A ground-state bootstrap for a spin-½ chain with XZ, ZX, X and Z terms

Each site n ∈ ℤ has a spin ½, with Pauli matrices Xₙ, Yₙ, Zₙ, and

H = Σₙ [XₙZₙ₊₁ + ZₙXₙ₊₁ + 0.5 Xₙ + 2 Zₙ].

Without a trial state, bound ⟨ZₙXₙ₊₁⟩ and the energy per site, e, in every translation-invariant ground state.

Bounds are rounded outwards (lower ones down, upper ones up). Widths and percentages come from the printed bounds.

A ground state is stationary and no local operator A can lower its energy, so ⟨[H, A]⟩ = 0 and ⟨A†[H, A]⟩ ≥ 0. Here

[H, Xₙ] = 2i(2Yₙ + Xₙ₋₁Yₙ + YₙXₙ₊₁),
[H, Yₙ] = 2i(−2Xₙ + 0.5Zₙ − Xₙ₋₁Xₙ + Zₙ₋₁Zₙ − XₙXₙ₊₁ + ZₙZₙ₊₁),
[H, Zₙ] = 2i(−0.5Yₙ − Zₙ₋₁Yₙ − YₙZₙ₊₁).

A semidefinite program over locally translation-invariant density matrices on three spins gives only ⟨ZₙXₙ₊₁⟩ ≥ −0.708. Each line adds one equation, or the real part of one inequality, rescaled and with its strings translated to the origin. It was picked for its gain and brevity, from up to 12 violated ones tried at that step. Its value at the previous optimum and the program's new bound follow.
- A = Z₁Y₂: ⟨2Z₁ − Y₁Y₂ − 4Z₁X₂ + Z₁Z₂ − 2Z₁X₂X₃ − 2Z₁Y₂Y₃ + 2Z₁Z₂Z₃⟩ = 0 (was 2.83), and now ⟨ZₙXₙ₊₁⟩ ≥ −0.577.
- A = X₁ − X₁X₂ + iX₁Y₂: ⟨5X₁ + 17Z₁ − 4X₁X₂ + 12X₁Z₂ + 8Z₁Z₂ − 4X₁Z₂X₃ + 4X₁Z₂Z₃⟩ ≤ −8 (was −0.80), and now ⟨ZₙXₙ₊₁⟩ ≥ −0.570.
- A = 2X₁ − 2iY₁ − Z₁Z₂: ⟨19X₁ + 20Z₁ + 18X₁Z₂ + 3Y₁Y₂ + 14Z₁X₂ + Z₁Z₂ + 4Z₁Z₃ + 2X₁X₂Z₃ − 2Y₁Y₂Z₃ + 2Z₁Z₂Z₃⟩ ≤ −20 (was −17.23), and now ⟨ZₙXₙ₊₁⟩ ≥ −0.557.
- A = X₁Y₂: ⟨2X₁ + 4X₁X₂ − X₁Z₂ − 4Y₁Y₂ + 2X₁X₂X₃ − 2X₁Y₂Y₃ − 2X₁Z₂Z₃⟩ = 0 (was −2.97), and now ⟨ZₙXₙ₊₁⟩ ≥ −0.512.

Starting afresh from ⟨ZₙXₙ₊₁⟩ ≤ 0.708:
- A = Z₁X₂ − iZ₁Y₂: ⟨7X₁ + 8Z₁ + 4X₁Z₂ + 10Z₁X₂ + 4Z₁X₂Z₃⟩ ≤ −8 (was 7.07), and now ⟨ZₙXₙ₊₁⟩ ≤ 0.111.
- A = 2Z₂ + iZ₁Y₂ − Z₁Z₂: ⟨X₁X₂ − 7X₁Z₂ − 7Z₁X₂ − 4Z₁Z₃ + 2Z₁X₂X₃ + 4Z₁X₂Z₃⟩ ≥ 3 (was −5.85), and now ⟨ZₙXₙ₊₁⟩ ≤ −0.145.
- A = Z₁ + 2Z₂ + 2iZ₁Y₂: ⟨5X₁ + 26Z₁ + 18X₁Z₂ + 34Z₁X₂ + 8Z₁Z₂ + 16Z₁Z₃⟩ ≤ −16 (was −8.68), and now ⟨ZₙXₙ₊₁⟩ ≤ −0.237.
- A = X₁Y₂Z₃: ⟨4X₁X₂Z₃ + X₁Y₂Y₃ − X₁Z₂Z₃ − 4Y₁Y₂Z₃⟩ = 0 (was 1.28), and now ⟨ZₙXₙ₊₁⟩ ≤ −0.248.

Starting afresh from e ≤ 2.956:
- A = 2X₁Y₂ − iX₁Z₂ − 2iY₁Y₂: ⟨45X₁ + 80Z₁ + 44X₁Z₂ + 48Z₁X₂ + 32Z₁Z₂ + 8X₁X₃ + 8Z₁Z₃ + 8X₁Z₂X₃ + 16Z₁X₂Z₃ + 16Z₁Z₂X₃⟩ ≤ −36 (was 184.44), and now e ≤ −0.024.
- A = 2X₂ − 2iY₂ + iZ₁Y₂: ⟨15X₁ + 10Z₁ + 13X₁Z₂ + 13Z₁X₂ − 8Z₁Z₂ − 4Z₁X₃ − 4Z₁X₂Z₃ − 4Z₁Z₂X₃⟩ ≤ −16 (was 5.01), and now e ≤ −0.353.
- A = 2X₁Y₂ + 2Y₁X₂ − iY₁Y₂: ⟨13X₁ + 68Z₁ + 20X₁Z₂ + 20Z₁X₂ + 16Z₁Z₂ + 8X₁Z₃ + 8Z₁X₃ + 4X₁Z₂Z₃ + 8Z₁X₂Z₃ + 4Z₁Z₂X₃⟩ ≤ −16 (was −4.38), and now e ≤ −0.609.

The state may be averaged over complex conjugation and over the Pauli strings that commute with H, which settles many equations. With the remaining ones that fit the window (for single strings A within it), and the inequalities of all A on k adjacent spins, the bounds are as follows. Widths are those of e, relative to the estimate |e| ≈ 2.43663 from the trial state below.

spins | k | equations | ⟨ZₙXₙ₊₁⟩ | e | width / |e| | time
3 | 2 | 7 | −0.493 to −0.429 | −2.439 to −2.258 | 7.4% | 0.1 s
4 | 3 | 22 | −0.4726 to −0.4697 | −2.43735 to −2.43639 | 0.039% | 0.8 s
5 | 3 | 94 | −0.47005 to −0.46976 | −2.43665 to −2.43655 | 0.0041% | 2 s
6 | 3 | 376 | −0.47005 to −0.46997 | −2.43665 to −2.43659 | 0.0025% | 45 s

A matrix-product state of bond dimension 8 has ⟨ZₙXₙ₊₁⟩ = −0.4700 and proves e ≤ −2.43663. On five spins:

conditions | ⟨ZₙXₙ₊₁⟩
equations only | −0.47005 to 0.540
equations, k = 1 | −0.47005 to 0.045
equations, k = 2 | −0.47005 to −0.458
equations, k = 3 | −0.47005 to −0.46976
e ≤ −2.43663 only | −0.4723 to −0.4678
equations, k = 3, e ≤ −2.43663 | −0.47005 to −0.46993

The interval from commutators, of width 0.00029, is 16 times narrower than the one from the trial energy, of width 0.0045. Without a trial state, the best bounds are −0.47005 ≤ ⟨ZₙXₙ₊₁⟩ ≤ −0.46997 and −2.43665 ≤ e ≤ −2.43659. They come from the first table's row for six spins. The programs' certificates are not printed.